Casimir inequalities for a spin-(3/2, 3/2, ½, ½) Heisenberg strip with four sites and one hexagon per cell

Each cell n ∈ ℤ has spins aₙ, bₙ, cₙ and dₙ of lengths 3/2, 3/2, ½ and ½ (ħ = 1), and

H = Σₙ [aₙ·bₙ + aₙ·cₙ + dₙ·bₙ₊₁ + bₙ·aₙ₊₁ + cₙ·dₙ].

Bound the ground-state energy per cell, e, in exact rationals by adding angular momenta.

Bounds and percentage ranges are rounded outwards (lower ends down, upper ends up), but a fraction's decimal after ≈ is rounded to the nearest. The gap and percentages come from the printed bounds.

Averaged over n, let x = ⟨aₙ·bₙ⟩, y = ⟨aₙ·cₙ + dₙ·bₙ₊₁⟩/2, z = ⟨bₙ·aₙ₊₁⟩ and u = ⟨cₙ·dₙ⟩, so that e = x + 2y + z + u. A block here is two groups of spins, with one coupling inside each and one between them. The pairs in a group of total length A add up to [A(A + 1) − Σs(s + 1)]/2, and groups of lengths A ≥ B have a scalar product in [−B(A + 1), AB]. A block's lowest level, averaged over its images under the lattice's symmetries, is a linear inequality on the means, and a linear program combines these.

Single bonds give x ≥ −15/4, y ≥ −5/4, z ≥ −15/4 and u ≥ −3/4, so e ≥ −15/4 − 5/2 − 15/4 − 3/4 = −43/4 = −10.75.

Blocks of three spins:
- b₁·(a₁ + a₂) ≥ −3/2×(3 + 1), so x + z ≥ −6 (the last optimum had −15/2).
- c₁·(a₁ + d₁) ≥ −½×(2 + 1), so y + u ≥ −3/2 (was −2).
Then e = (x + z) + y + (y + u) ≥ −6 − 5/4 − 3/2 = −35/4 = −8.75. An optimal point is x = −11/4, y = −5/4, z = −13/4, u = −1/4.

Blocks of four spins:
- a₂·(b₁ + b₂ + c₂) ≥ −3/2×(7/2 + 1), so x + y + z ≥ −27/4 (was −29/4).
Then e = (x + y + z) + (y + u) ≥ −27/4 − 3/2 = −33/4 = −8.25. An optimal point is x = −9/4, y = −3/4, z = −15/4, u = −3/4. Such blocks of five or six gain nothing in x, y, z and u alone.

All two-group blocks of up to six among seven consecutive spins (ordered a₁, b₁, c₁, d₁, a₂, …), with 15 unknowns, stay at −33/4.

From above, take products of blocks in which two groups at full length are coupled to their least total spin. The projection theorem gives the moments, and a bond between blocks has their product. Periods of 1 and 2 cells were searched.
- Single spins, repeated every cell: point a₁, d₁ up and b₁, c₁ down. Then x = −9/4, y = −3/4, z = −9/4 and u = −1/4, so e ≤ −25/4 = −6.25.
- Pairs: nothing lower was found.
- Up to five spins, repeated every two cells: couple a₁ + d₁ (spin 2) with c₁ to total spin 3/2, pointing up, so that ⟨a₁·c₁⟩ = −9/8, ⟨c₁·d₁⟩ = −3/8, ⟨aᶻ₁⟩ = 27/20, ⟨dᶻ₁⟩ = 9/20 and ⟨cᶻ₁⟩ = −3/10; couple b₁ + b₂ + c₂ (spin 7/2) with a₂ to total spin 2, pointing down, so that, for example, ⟨b₁·a₂⟩ = −81/28, ⟨a₂·c₂⟩ = −27/28, ⟨bᶻ₁⟩ = −9/7, ⟨cᶻ₂⟩ = −3/7 and ⟨aᶻ₂⟩ = 1; point d₂ up. Then x = (−243/140 − 81/28)/2 = −81/35, y = (−9/8 − 27/28 − 81/140 − 9/14)/4 = −927/1120, z = (−81/28 − 243/140)/2 = −81/35 and u = (−3/8 − 3/14)/2 = −33/112, so e ≤ −921/140 ≈ −6.5786.

Numerically, weighted clusters of 9 spins certify e ≥ −8.030 (0.2 s for the best cluster tried), and a matrix-product state of bond dimension 32 certifies e ≤ −7.674 (0.8 s). The gap between the rational bounds −33/4 and −921/140 is 1.67, about 22% of |e| ≈ 7.674. By the numerical bounds, the rational lower bound's own error is 13 to 35% of that gap.

The matrix-product state has x = −2.683, y = −0.990, z = −2.661 and u = −0.350 (uncertified). Its excess over −33/4, which includes its own error, is the sum of each inequality's slack times its multiplier:

inequality | slack | multiplier | product
x + y + z ≥ −27/4 | 0.416 | 1 | 0.416
y + u ≥ −3/2 | 0.160 | 1 | 0.160

These products, from the rounded means, add up to 0.576.

With coupling J on the u bonds, e = x + 2y + z + Ju. The inequalities above give:

J | optimal x, y, z, u | e ≥
0 to 1 | −9/4, −5/4, −13/4, −1/4 | −8 − (1/4)J
1 to 4 | −9/4, −3/4, −15/4, −3/4 | −15/2 − (3/4)J